Binary alloy on the bcc lattice, with V₁, V₂, V₃ and W

The infinite bcc lattice consists of the integer points (x, y, z) with all three coordinates even or all odd, with metric R² = x² + y² + z². Each site has an occupation n = 0 or 1, and H = Σ V nᵢnⱼ + Σ W nᵢnⱼnₖ, counting each pair once, with couplings labelled by symmetry class. A solute atom has n = 1, and a host atom n = 0. W acts on every image of the triangle (0,0,0), (2,0,0), (1,1,1) (12 per site).

class | R² | example | pairs per site
1 | 3 | (0,0,0) to (1,1,1) | 4
2 | 4 | (0,0,0) to (2,0,0) | 3
3 | 8 | (0,0,0) to (2,2,0) | 6

Bound the least energy per site E₀ at each concentration θ from 0 to 1, for (V₁, V₂, V₃, W) = (10, −6, −9, 1), (8, 1, −3, 2), (10, 7, −3, 1), (3, 1, −1, −1) and (20, −9, 14, 1).

With spatial averages θ = ⟨n⟩, P = ⟨nᵢnⱼ⟩ and T = ⟨nᵢnⱼnₖ⟩, the energy per site is E = 4V₁P₁ + 3V₂P₂ + 6V₃P₃ + 12WT. An inequality that holds in every state of a small cluster can be averaged over all the cluster's symmetry images. That makes it a linear constraint on these moments in any configuration, periodic or not. Below, a, b, c, … are the values on a cluster's sites, in order, and brackets give the classes of their pairs. Coexisting domains of two structures attain the chord between their points (θ, E). Kanamori's method proves a chord to be E₀ by writing E minus the chord as a sum of nonnegative terms.

For (10, −6, −9, 1), E = 40P₁ − 18P₂ − 54P₃ + 12T. A search of periodic cells suggests these structures, with moments (θ, P₁, P₂, P₃, T):
I: the pure host; (0, 0, 0, 0, 0); E = 0
II: solute atoms only where x ≡ 0 mod 2 (2-site cell, B2 order); (1/2, 0, 1/2, 1/2, 0); E = −36
III: the pure solute; (1, 1, 1, 1, 1); E = −20

On the pair a (0,0,0), b (2,0,0) [in class 2], L₁ = ⟨b(1−a)⟩ = θ − P₂ ≥ 0.
On (0,0,0), (2,2,0) [in class 3], L₂ = ⟨b(1−a)⟩ = θ − P₃ ≥ 0.
Chord I–II is exact, as E + 72θ = 18L₁ + 54L₂ + 40P₁ + 12T ≥ 0.
On (0,0,0), (1,1,1) [in class 1], L₃ = ⟨(1−a)(1−b)⟩ = 1 − 2θ + P₁ ≥ 0.
On the triangle a (0,0,0), b (2,0,0), c (1,1,1) [ac, bc in class 1; ab in 2; abc in T], ⟨a(1−b)(1−c) + b(1−a)(1−c)⟩ = 2θ − 2P₁ − 2P₂ + 2T, so L₄ = θ − P₁ − P₂ + T ≥ 0.
Chord II–III is exact, as E − (32θ − 52) = 6L₁ + 54L₂ + 52L₃ + 12L₄ ≥ 0.

A linear program at fixed θ also bounds E₀, starting from the range that the one-site moment leaves each term alone (Fréchet's inequalities). At the θ of II these already give E₀ ≥ −36, which it attains. The L add nothing there.

For (8, 1, −3, 2), E = 32P₁ + 3P₂ − 18P₃ + 24T. The candidates are:
I: θ = 0, E = 0
IV: solute atoms only where x + y + z ≡ 0 mod 4 (4-site cell, D0₃ order); (1/4, 0, 0, 1/4, 0); E = −9/2
II: θ = 1/2, E = −15/2
V: host atoms only where x + y + z ≡ 0 mod 4 (4-site cell, D0₃ order); (3/4, 1/2, 1/2, 3/4, 1/4); E = 10
III: θ = 1, E = 41

Chord I–IV is exact, as E + 18θ = 18L₂ + 32P₁ + 3P₂ + 24T ≥ 0.
On the tetrahedron a (0,0,0), b (2,0,0), c (1,−1,1), d (1,1,1) [ac, ad, bc, bd in 1; ab, cd in 2], the integer N = a+b+c+d has ⟨N⟩ = 4θ and ⟨N²⟩ = 4θ + 8P₁ + 4P₂, so (N−1)(N−2) ≥ 0 gives L₅ = 1 − 4θ + 4P₁ + 2P₂ ≥ 0.
Chord IV–II is exact, as E − (−12θ − 3/2) = 18L₂ + (3/2)L₅ + 26P₁ + 24T ≥ 0.
On the sites of L₅, N = a+b+c+d has ⟨N⟩ = 4θ and ⟨N²⟩ = 4θ + 8P₁ + 4P₂, so (N−2)(N−3) ≥ 0 gives L₆ = 3 − 8θ + 4P₁ + 2P₂ ≥ 0.
Chord II–V is exact, as E − (70θ − 85/2) = 18L₂ + 2L₃ + 24L₄ + (27/2)L₆ ≥ 0.
On the sites of L₁, L₇ = ⟨(1−a)(1−b)⟩ = 1 − 2θ + P₂ ≥ 0.
Chord V–III is exact, as E − (124θ − 83) = 18L₂ + 56L₃ + 24L₄ + 27L₇ ≥ 0.
The formation energies E − 41θ are −59/4 (IV), −28 (II) and −83/4 (V).

For (10, 7, −3, 1), E = 40P₁ + 21P₂ − 18P₃ + 12T. The candidates are:
I: θ = 0, E = 0
IV: θ = 1/4, E = −9/2
VI: solute atoms only where x + y + z ≡ 0, 1 mod 4 (4-site cell, B32 order); (1/2, 1/4, 0, 1/2, 0); E = 1
V: θ = 3/4, E = 20
III: θ = 1, E = 55

Chord I–IV is exact, as E + 18θ = 18L₂ + 40P₁ + 21P₂ + 12T ≥ 0.
Chord IV–VI is exact, as E − (22θ − 10) = 18L₂ + 10L₅ + P₂ + 12T ≥ 0.
On the tetrahedron a (0,0,0), b (2,0,0), c (1,−1,1), d (1,1,1), add these lines, whose means follow the arrows:
  a + b + c + d → 4θ
  −2(ac + ad + bc + bd) → −8P₁
  −2(ab + cd) → −4P₂
  3(abc + abd + acd + bcd) → 12T
Over 2⁴ states the least sum is 0, so L₈ = θ − 2P₁ − P₂ + 3T ≥ 0.
Chord VI–V is exact, as E − (76θ − 37) = 18L₂ + 12L₆ + L₇ + 4L₈ ≥ 0.
Chord V–III is exact, as E − (140θ − 85) = 18L₂ + 52L₃ + 12L₄ + 33L₇ ≥ 0.
The formation energies E − 55θ are −73/4 (IV), −53/2 (VI) and −85/4 (V).

For (3, 1, −1, −1), E = 12P₁ + 3P₂ − 6P₃ − 12T. The candidates are:
I: θ = 0, E = 0
IV: θ = 1/4, E = −3/2
III: θ = 1, E = −3

On (0,0,0), (2,0,0), (1,1,1) [ac, bc in class 1; abc in T], ⟨ac(1−b) + bc(1−a)⟩ = 2P₁ − 2T, so L₉ = P₁ − T ≥ 0.
Chord I–IV is exact, as E + 6θ = 6L₂ + 12L₉ + 3P₂ ≥ 0.
On (0,0,0), (2,0,0), (1,1,1) [ab in class 2; abc in T], L₁₀ = ⟨ab(1−c)⟩ = P₂ − T ≥ 0.
On the sites of L₈, add:
  −4(a + b + c + d) → −16θ
  4(ac + ad + bc + bd) → 16P₁
  4(ab + cd) → 8P₂
  −3(abc + abd + acd + bcd) → −12T
Over 2⁴ states the least sum is −4, so L₁₁ = 1 − 4θ + 4P₁ + 2P₂ − 3T ≥ 0.
Chord IV–III is exact, as E − (−2θ − 1) = 6L₂ + 8L₉ + L₁₀ + L₁₁ ≥ 0.
At θ = 1/4 the linear program's bound, with Fréchet's inequalities always kept, drops from −3/2 to −3 without L₉. No other single L matters there.

For (20, −9, 14, 1), E = 80P₁ − 27P₂ + 84P₃ + 12T. The candidates are:
I: θ = 0, E = 0
VII: solute atoms only where 2x + z ≡ 0 mod 5 (5-site cell, space group I4/m); (1/5, 0, 1/15, 0, 0); E = −9/5
VIII: solute atoms only where z ≡ 0 mod 3 (3-site cell, C11b order); (1/3, 0, 2/9, 1/9, 0); E = 10/3
IX: solute atoms only where 3x − z ≡ 0, 2 mod 8 (4-site cell, space group Imma); (1/2, 1/8, 1/3, 1/4, 1/24); E = 45/2
X: host atoms only where z ≡ 0 mod 3 (3-site cell, C11b order); (2/3, 1/3, 5/9, 4/9, 2/9); E = 155/3
XI: host atoms only where 2x + z ≡ 0 mod 5 (5-site cell, space group I4/m); (4/5, 3/5, 2/3, 3/5, 7/15); E = 86
III: θ = 1, E = 149

On the tetrahedron a (0,0,0), b (2,0,0), c (0,2,0), d (0,0,2) [ab, ac, ad in 2; bc, bd, cd in 3], N = b+c+d−a has ⟨N⟩ = 2θ and ⟨N²⟩ = 4θ − 6P₂ + 6P₃, so N(N−1) ≥ 0 gives L₁₂ = θ − 3P₂ + 3P₃ ≥ 0.
Chord I–VII is exact, as E + 9θ = 9L₁₂ + 80P₁ + 57P₃ + 12T ≥ 0.
On the centred tetrahedron a (0,0,0), b (2,2,0), c (1,1,1), d (2,0,2), e (0,2,2) [ac, bc, cd, ce in 1; ab, ad, ae, bd, be, de in 3], N = a+b+c+d+e has ⟨N⟩ = 5θ and ⟨N²⟩ = 5θ + 8P₁ + 12P₃, so (N−1)(N−2) ≥ 0 gives L₁₃ = 1 − 5θ + 4P₁ + 6P₃ ≥ 0.
Chord VII–VIII is exact, as E − ((77/2)θ − 19/2) = 9L₁₂ + (19/2)L₁₃ + 42P₁ + 12T ≥ 0.
On a (0,0,0), b (2,0,0), c (0,2,0), d (1,1,1), e (0,0,2) [ad, bd, cd, de in 1; ab, ac, ae in 2; bc, be, ce in 3], N = b+c+d+e−a has ⟨N⟩ = 3θ and ⟨N²⟩ = 5θ + 4P₁ − 6P₂ + 6P₃, so (N−1)(N−2) ≥ 0 gives L₁₄ = 1 − 2θ + 2P₁ − 3P₂ + 3P₃ ≥ 0.
On the sites of L₁₃, N = a+b+2c+d+e has ⟨N⟩ = 6θ and ⟨N²⟩ = 8θ + 16P₁ + 12P₃, so (N−2)(N−3) ≥ 0 gives L₁₅ = 3 − 11θ + 8P₁ + 6P₃ ≥ 0.
On the sites of L₁₃, N = a+b+c+d+e has ⟨N⟩ = 5θ and ⟨N²⟩ = 5θ + 8P₁ + 12P₃, so (N−2)(N−3) ≥ 0 gives L₁₆ = 3 − 10θ + 4P₁ + 6P₃ ≥ 0.
On a (0,0,0), b (2,0,0), c (0,2,0), d (1,1,1), e (0,0,2), add:
  2a − (b + c + d + e) → −2θ
  bd + cd + de − 2ad → P₁
  −(ab + ac + ae) → −3P₂
  bc + be + ce → 3P₃
  abd + acd + ade → 3T
Over 2⁵ states the least sum is −1, so L₁₇ = 1 − 2θ + P₁ − 3P₂ + 3P₃ + 3T ≥ 0.
On a (−1,−1,−1), b (1,1,−1), c (0,0,0), d (2,0,0), e (0,2,0), f (1,−1,1), g (−1,1,1), k (0,0,2), add:
  a + c − 2(b + d + e + f + g + k) → −10θ
  ac + bd + be + df + eg + fk + gk → 7P₁
  −(cd + ce + ck) → −3P₂
  2(de + dk + ek) + bf + bg + fg → 9P₃
  bk + dg + ef − (ad + ae + ak) → 0, in a further class 4, with R² = 11
Over 2⁸ states the least sum is −3, so L₁₈ = 3 − 10θ + 7P₁ − 3P₂ + 9P₃ ≥ 0.
Chord VIII–IX is not proved: E − (115θ − 635/18) = (25/9)L₁₄ + (58/9)L₁₅ + (5/6)L₁₆ + 4L₁₇ + (20/9)L₁₈ ≥ 0 falls 5/18 short, at moments (4/9, 1/9, 5/18, 1/6, 1/27) for which no structure was found.
On the sites of L₁₃, N = a+b+2c+d+e has ⟨N⟩ = 6θ and ⟨N²⟩ = 8θ + 16P₁ + 12P₃, so (N−3)(N−4) ≥ 0 gives L₁₉ = 6 − 17θ + 8P₁ + 6P₃ ≥ 0.
On a (0,0,0), b (2,0,0), c (0,2,0), d (1,1,1), e (0,0,2), f (2,2,2), add:
  2a − 2(b + c + e) − 3(d + f) → −10θ
  2df + bd + cd + de − 2ad → 3P₁
  −(ab + ac + ae) → −3P₂
  bc + be + bf + ce + cf + ef → 6P₃
  abd + acd + ade → 3T
Over 2⁶ states the least sum is −4, so L₂₀ = 4 − 10θ + 3P₁ − 3P₂ + 6P₃ + 3T ≥ 0.
On the sites of L₁₈, add:
  a + c − 3(b + d + e + f + g + k) → −16θ
  ac + bd + be + df + eg + fk + gk → 7P₁
  −(cd + ce + ck) → −3P₂
  2(de + dk + ek) + bf + bg + fg → 9P₃
  bk + dg + ef − (ad + ae + ak) → 0, in class 4
Over 2⁸ states the least sum is −6, so L₂₁ = 6 − 16θ + 7P₁ − 3P₂ + 9P₃ ≥ 0.
Chord IX–X is not proved: E − (175θ − 1171/18) = (41/9)L₁₄ + (1/6)L₁₆ + (62/9)L₁₉ + 4L₂₀ + (4/9)L₂₁ ≥ 0 falls 1/18 short, at moments (5/9, 2/9, 7/18, 5/18, 7/54) for which no structure was found.
On the sites of L₁₂, N = b+c+d−a has ⟨N⟩ = 2θ and ⟨N²⟩ = 4θ − 6P₂ + 6P₃, so (N−1)(N−2) ≥ 0 gives L₂₂ = 1 − θ − 3P₂ + 3P₃ ≥ 0.
On the sites of L₁₃, N = a+b+c+d+e has ⟨N⟩ = 5θ and ⟨N²⟩ = 5θ + 8P₁ + 12P₃, so (N−3)(N−4) ≥ 0 gives L₂₃ = 6 − 15θ + 4P₁ + 6P₃ ≥ 0.
Chord X–XI is exact, as E − ((515/2)θ − 120) = 46L₃ + 12L₄ + 5L₂₂ + (23/2)L₂₃ ≥ 0.
On the sites of L₂, L₂₄ = ⟨(1−a)(1−b)⟩ = 1 − 2θ + P₃ ≥ 0.
Chord XI–III is exact, as E − (315θ − 166) = 92L₃ + 12L₄ + 5L₂₂ + 69L₂₄ ≥ 0.
The formation energies E − 149θ are −158/5 (VII), −139/3 (VIII), −52 (IX), −143/3 (X) and −166/5 (XI). At θ = 1/2 the linear program's bound drops from 45/2 to 175/8 without L₁₄ and 269/12 without L₁₆. No other single L matters there.

The searches whose results were kept took 2 s.